Ground-state bootstrap of three planar rotors with antiferromagnetic coupling

The angles φⱼ have period 2π, and nⱼ = −i ∂/∂φⱼ has no cut-off. H = 0.5n₁² + n₂² + 0.5n₃² + V, with
  V = 2 cos φ₁ − cos φ₂ + 2 cos(φ₁ − φ₃) + 2 cos(φ₁ − φ₂).
Bound the ground energy E₀ on both sides.

Bounds, including derived ones, are rounded outwards (lower ones down, upper ones up). Gaps and growth factors come from the printed numbers.

The ground state is invariant under (φ₁, φ₂, φ₃) → (−φ₁, −φ₂, −φ₃). For an angle θ, write i[H, θ] = 2κm with [θ, m] = i, and V′ = i[m, V]. The stationarity of m sin tθ is the recursion 2κt⟨m cos tθ m⟩ = ⟨V′ sin tθ⟩ − ½κt³⟨cos tθ⟩. For instance, at t = 1:
  θ = φ₁: κ = 0.5, m = n₁, V′ = −2 sin φ₁ − 2 sin(φ₁ − φ₃) − 2 sin(φ₁ − φ₂)
    ⟨m cos θ m⟩ = −1 − 0.25⟨cos φ₁⟩ − ⟨cos φ₂⟩ − ⟨cos φ₃⟩ + ⟨cos 2φ₁⟩ + ⟨cos(2φ₁ − φ₃)⟩ + ⟨cos(2φ₁ − φ₂)⟩
  θ = φ₁ − φ₃: κ = 1, m = 0.5n₁ − 0.5n₃, V′ = −sin φ₁ − 2 sin(φ₁ − φ₃) − sin(φ₁ − φ₂)
    ⟨m cos θ m⟩ = −0.5 − 0.25⟨cos φ₃⟩ − 0.25⟨cos(φ₁ − φ₃)⟩ − 0.25⟨cos(φ₂ − φ₃)⟩ + 0.25⟨cos(2φ₁ − φ₃)⟩ + 0.5⟨cos(2φ₁ − 2φ₃)⟩ + 0.25⟨cos(2φ₁ − φ₂ − φ₃)⟩
  θ = φ₁ − φ₂: κ = 1.5, m = (n₁ − 2n₂)/3, V′ = (−2 sin φ₁ − 2 sin φ₂ − 2 sin(φ₁ − φ₃) − 6 sin(φ₁ − φ₂))/3
    ⟨m cos θ m⟩ = (−12 + 4⟨cos φ₁⟩ − 4⟨cos φ₂⟩ − 9⟨cos(φ₁ − φ₂)⟩ − 4⟨cos(φ₂ − φ₃)⟩ + 4⟨cos(2φ₁ − φ₂)⟩ − 4⟨cos(φ₁ − 2φ₂)⟩ + 4⟨cos(2φ₁ − φ₂ − φ₃)⟩ + 12⟨cos(2φ₁ − 2φ₂)⟩)/36

For a real periodic F, H is the local energy ε = (H exp F)/exp F plus a positive form in the operators ∂ⱼ − ∂ⱼF. Take
  F = −1.1 cos φ₁ + 0.6 cos φ₂ − 0.7 cos(φ₁ − φ₃) − 0.4 cos(φ₁ − φ₂)
  ∂₁F = 1.1 sin φ₁ + 0.7 sin(φ₁ − φ₃) + 0.4 sin(φ₁ − φ₂)
  ∂₂F = −0.6 sin φ₂ − 0.4 sin(φ₁ − φ₂)
  ∂₃F = −0.7 sin(φ₁ − φ₃)
  ε = −0.8475 + 1.69 cos φ₁ − 0.62 cos φ₂ − 0.385 cos φ₃ + 0.3025 cos 2φ₁ + 1.3 cos(φ₁ − φ₃) + 1.4 cos(φ₁ − φ₂) + 0.18 cos 2φ₂ − 0.14 cos(φ₂ − φ₃) + 0.385 cos(2φ₁ − φ₃) + 0.22 cos(2φ₁ − φ₂) − 0.24 cos(φ₁ − 2φ₂) + 0.245 cos(2φ₁ − 2φ₃) + 0.14 cos(2φ₁ − φ₂ − φ₃) + 0.12 cos(2φ₁ − 2φ₂)
A sum of squares proves ε ≥ −4.76, so E₀ ≥ −4.76. With more harmonics,
  F = −1.4 cos φ₁ + 0.57 cos φ₂ + 0.38 cos φ₃ − 0.73 cos(φ₁ − φ₃) − 0.44 cos(φ₁ − φ₂) − 0.1 cos(2φ₁ − φ₃)
  ε = −1.1127 + 1.58 cos φ₁ − 0.738 cos φ₂ − 0.321 cos φ₃ + 0.509 cos 2φ₁ + 1.13 cos(φ₁ − φ₃) + 1.34 cos(φ₁ − φ₂) + 0.16245 cos 2φ₂ − 0.1606 cos(φ₂ − φ₃) + 0.0361 cos 2φ₃ + 0.261 cos(2φ₁ − φ₃) + 0.308 cos(2φ₁ − φ₂) − 0.044 cos(φ₁ + φ₂ − φ₃) − 0.1387 cos(φ₁ − 2φ₃) − 0.2508 cos(φ₁ − 2φ₂) + 0.14 cos(3φ₁ − φ₃) + 0.24745 cos(2φ₁ − 2φ₃) + 0.1606 cos(2φ₁ − φ₂ − φ₃) + 0.1452 cos(2φ₁ − 2φ₂) + 0.1095 cos(3φ₁ − 2φ₃) + 0.044 cos(3φ₁ − φ₂ − φ₃) + 0.0125 cos(4φ₁ − 2φ₃)
Now ε ≥ −4.53, so E₀ ≥ −4.53.

At level L, an operator O combines products of up to L of V's exponentials, and of up to L − 1 with one nⱼ. Every state has ⟨O†O⟩ ≥ 0, and the ground state is stationary and has ⟨O†[H, O]⟩ ≥ 0 too. The least and greatest ⟨H⟩ that they allow bound E₀, by exactly checked semidefinite duals. The gap is from the lower bound to the best trial energy, relative to the zero-point energy, E₀ − min V ≈ 2.80.

L | operators | lower, from ⟨O†O⟩ alone | lower | upper | gap | seconds
1 | 12 | −4.47 | −4.42 | none | 0.078 | 0.08
2 | 62 | −4.220 | −4.2056 | −3.41 | 0.0016 | 5

Trial states give E₀ ≤ −4.05 (a product state) and E₀ ≤ −4.2010 (all |nⱼ| ≤ 9). With constraints left out at level 2:

restriction | lower | distance from the best trial energy grows by
⟨O†[H, O]⟩ ≥ 0 only at level 1, stationarity kept | −4.219 | ×3.9
no product of two exponentials | −4.226 | ×5.4
no new operator uses φ₁ | −4.212 | ×2.4
no new operator uses φ₁ − φ₃ | −4.264 | ×14
no new operator uses φ₁ − φ₂ | −4.2081 | ×1.5

The constraints bound other means too. The last two columns are uncertified.

mean of | certified at level 2, with ⟨H⟩ ≤ the trial energy | an optimum of ⟨O†O⟩ ≥ 0 at level 1 | product state
cos(φ₁ − φ₂) | [−0.7429, −0.7347] | −0.75 | −0.70
cos(φ₁ − φ₃) | [−0.7697, −0.7602] | −0.77 | −0.72
cos φ₁ | [−0.8629, −0.8595] | −0.86 | −0.89
cos φ₂ | [0.7596, 0.7691] | 0.76 | 0.79
n₁² | [1.0186, 1.0280] | 0.86 | 1.07
n₁n₂ | [−0.1853, −0.1783] | −0.15 | 0 within 10⁻⁴
n₃² | [0.541, 0.580] | 0.44 | 0.60

O = −sin φ₁ + 0.2 sin φ₂ + 0.6 sin(φ₁ − φ₃) has zero mean, ⟨O[H, O]⟩ ≤ 0.26 and ⟨O²⟩ ≥ 0.247, so E₁ − E₀ ≤ 1.053 (diagonalization gives 0.843). The harmonic approximation min V + ½Σω, with min V ≈ −7 and ω ≈ 0.94, 2, 3.02, gives −4.02, which is provably too high.